Ground-space overlaps and the gap of a 4-state chain with a matrix-product ground state

On an infinite chain with the states |0⟩, |1⟩, |2⟩, |3⟩, Ω has amplitudes ⋯A(s₁)A(s₂)⋯, where
A(0) = [[2,0], [0,1]]
A(1) = [[0,2], [2,0]]
A(2) = [[0,1], [−2,0]]
A(3) = [[1,0], [0,1]]
In H = Σhᵢ, each h projects 2 adjacent sites on the kernel of their density matrix in Ω. Bound the bulk gap Δ.

All bounds are rounded outwards (lower ones down, upper ones up). Percentages come from the printed bounds.

The entries of A(s₁)A(s₂) give the 2-site states that occur in Ω:
(1,1): 4|00⟩ + 2|03⟩ + 4|11⟩ − 4|12⟩ + 2|21⟩ − 2|22⟩ + 2|30⟩ + |33⟩
(1,2): 4|01⟩ + 2|02⟩ + 2|10⟩ + 2|13⟩ + |20⟩ + |23⟩ + 2|31⟩ + |32⟩
(2,1): 2|01⟩ − 2|02⟩ + 4|10⟩ + 2|13⟩ − 4|20⟩ − 2|23⟩ + 2|31⟩ − 2|32⟩
(2,2): |00⟩ + |03⟩ + 4|11⟩ + 2|12⟩ − 4|21⟩ − 2|22⟩ + |30⟩ + |33⟩
They span 4 of 16 dimensions. Products of length 1 span all 2×2 matrices and 2 sites have exactly 4 zero-energy states. So on any longer stretch those differ only by their end indices, and Ω is the infinite chain's only one.

Lower bounds. Let εₘ be the least nonzero level of m consecutive terms with open ends. Terms more than 1 apart commute, so their products are ≥ 0, and ‖h‖ ≤ 1. Squaring the block and adding its translates, as Knabe did, then gives Δ ≥ (mεₘ − 1)/(m − 1). Gosset and Mozgunov's weights j(m + 1 − j) on the terms give (25/21)(ε₄ − 1/5) at m = 4. A semidefinite program also finds a γ for which H² − γH splits into positive m-term pieces and positive distant products, so Δ ≥ γ.
m | largest matrix | εₘ ≥ | Knabe | Gosset–Mozgunov | unknowns in the program | γ | seconds
2 | 32 | 0.5202 | 0.0404 | 0.0404 | 42 | 0.0908 | 0.04
3 | 128 | 0.3963 | 0.0944 | 0.133 | 930 | 0.1814 | 1
4 | 512 | 0.3284 | 0.104 | 0.152 | – | not run | 0.4

The transfer map E(X) = ΣA(s)XA(s)ᵀ is [[5,5], [8,2]] on X₁₁,X₂₂ and [[3,2], [2,3]] on X₁₂,X₂₁. From (x + 3)(x − 1)(x − 5)(x − 10) = 0 its top eigenvalue is λ = 10, with left eigenvector L = diag(8, 5) and right R = diag(1, 1). The next in modulus is 5, so the correlation length is 1.44.

Inner products of n-site ground states are entries of Eⁿ, here block by block:
E²: [[65,35], [56,44]]; [[13,12], [12,13]]
E³: [[605,395], [632,368]]; [[63,62], [62,63]]
E⁴: [[6185,3815], [6104,3896]]; [[313,312], [312,313]]
E⁵: [[61445,38555], [61688,38312]]; [[1563,1562], [1562,1563]]
They fix δ = ‖G_XY G_YZ − G_XYZ‖, where G projects on the zero-energy states of adjacent stretches X, Y, Z. Following Fannes, Nachtergaele and Werner, cover the chain by blocks XY of m terms, s = |X| = |Z| sites apart. Each is at least εₘ(1 − G), and those projectors add up to an operator with gap at least 1 − 2δ. Averaging over the s placements gives Δ ≥ (s/m)εₘ(1 − 2δ):
2+1+2 sites: δ ≤ 0.497, Δ ≥ (2/2)·0.5202·0.006 ≥ 0.00312
2+2+2 sites: δ ≤ 0.242, Δ ≥ (2/3)·0.3963·0.516 ≥ 0.136
3+2+3 sites: δ ≤ 0.253, Δ ≥ (3/4)·0.3284·0.494 ≥ 0.121
Nachtergaele's martingale method instead sorts an excitation by the leftmost site Z at which it leaves the ground space. If YZ has n sites and m terms, X is infinite and δ√n < 1, then Δ ≥ εₘ(1 − δ√n)²/m:
∞+2+1 sites: δ ≤ 0.228, δ√3 ≤ 0.395, Δ ≥ 0.5202·0.605²/2 ≥ 0.0952
∞+3+1 sites: δ ≤ 0.113, δ√4 ≤ 0.226, Δ ≥ 0.3963·0.774²/3 ≥ 0.0791
∞+4+1 sites: δ ≤ 0.0558, δ√5 ≤ 0.125, Δ ≥ 0.3284·0.875²/4 ≥ 0.0628

One site has density matrix [[37,0,0,21], [0,52,−4,0], [0,−4,28,0], [21,0,0,13]]/130. A single mode Σₓe^(ikx)(Oₓ − ⟨O⟩)Ω is orthogonal to Ω, so Δ is at most its energy f/S, where f and S are the Fourier sums over all x of ⟨O₀†HOₓ⟩ and of the connected Cₓ = ⟨O₀†Oₓ⟩. Cₓ and S come from unrounded values. The 9 best distinct bounds from the |s⟩⟨t|, with k the best multiple of π/2 or π/3 for each O:
O | ⟨O⟩ | C₀, C₁, C₂ | f | k | S | Δ ≤
|0⟩⟨1| | 0 | 2/5, 2/25, 76/1625 | 0.5467 + 0.03749 cos k | 0 | 0.7501 | 0.779
|0⟩⟨2| | 0 | 14/65, 14/325, 1/650 | 0.294 + 0.0691 cos k | 0 | 874/2925 | 1.22
|1⟩⟨0| | 0 | 37/130, 2/25, 76/1625 | 0.262 + 0.00386 cos k | 0 | 0.635 | 0.419
|1⟩⟨2| | −2/65 | 906/4225, −342/4225, 0.0243 | 0.2333 − 0.1004 cos k | π | 78/175 | 0.749
|1⟩⟨3| | 0 | 1/10, 1/25, 1/50 | 0.0985 + 0.0246 cos k | 0 | 13/50 | 0.474
|2⟩⟨0| | 0 | 37/130, 14/325, 1/650 | 0.336 + 0.0362 cos k | 0 | 0.368 | 1.02
|2⟩⟨1| | −2/65 | 0.399, −342/4225, 0.0243 | 0.5147 − 0.1048 cos k | π | 0.6303 | 0.983
|2⟩⟨2| | 14/65 | 714/4225, −27/4225, 81/42250 | 0.254 − 0.0561 cos k | 0 | 0.159 | 1.25
|2⟩⟨3| | 0 | 1/10, 7/325, 4/1625 | 0.123 + 0.0404 cos k | 0 | 97/650 | 1.10
Optimizing a plane wave of one tensor that replaces the A's on 1, 2, 3, 4 sites (12, 48, 192, 768 parameters, 3 s) gives Δ ≤ 0.1910, 0.1888, 0.1888, 0.1888 at k = 0.

So 0.1814 ≤ Δ ≤ 0.1888, a width of 3.9% of the upper bound. Overlapping blocks reach 72% of the upper bound, and the martingale method 50%.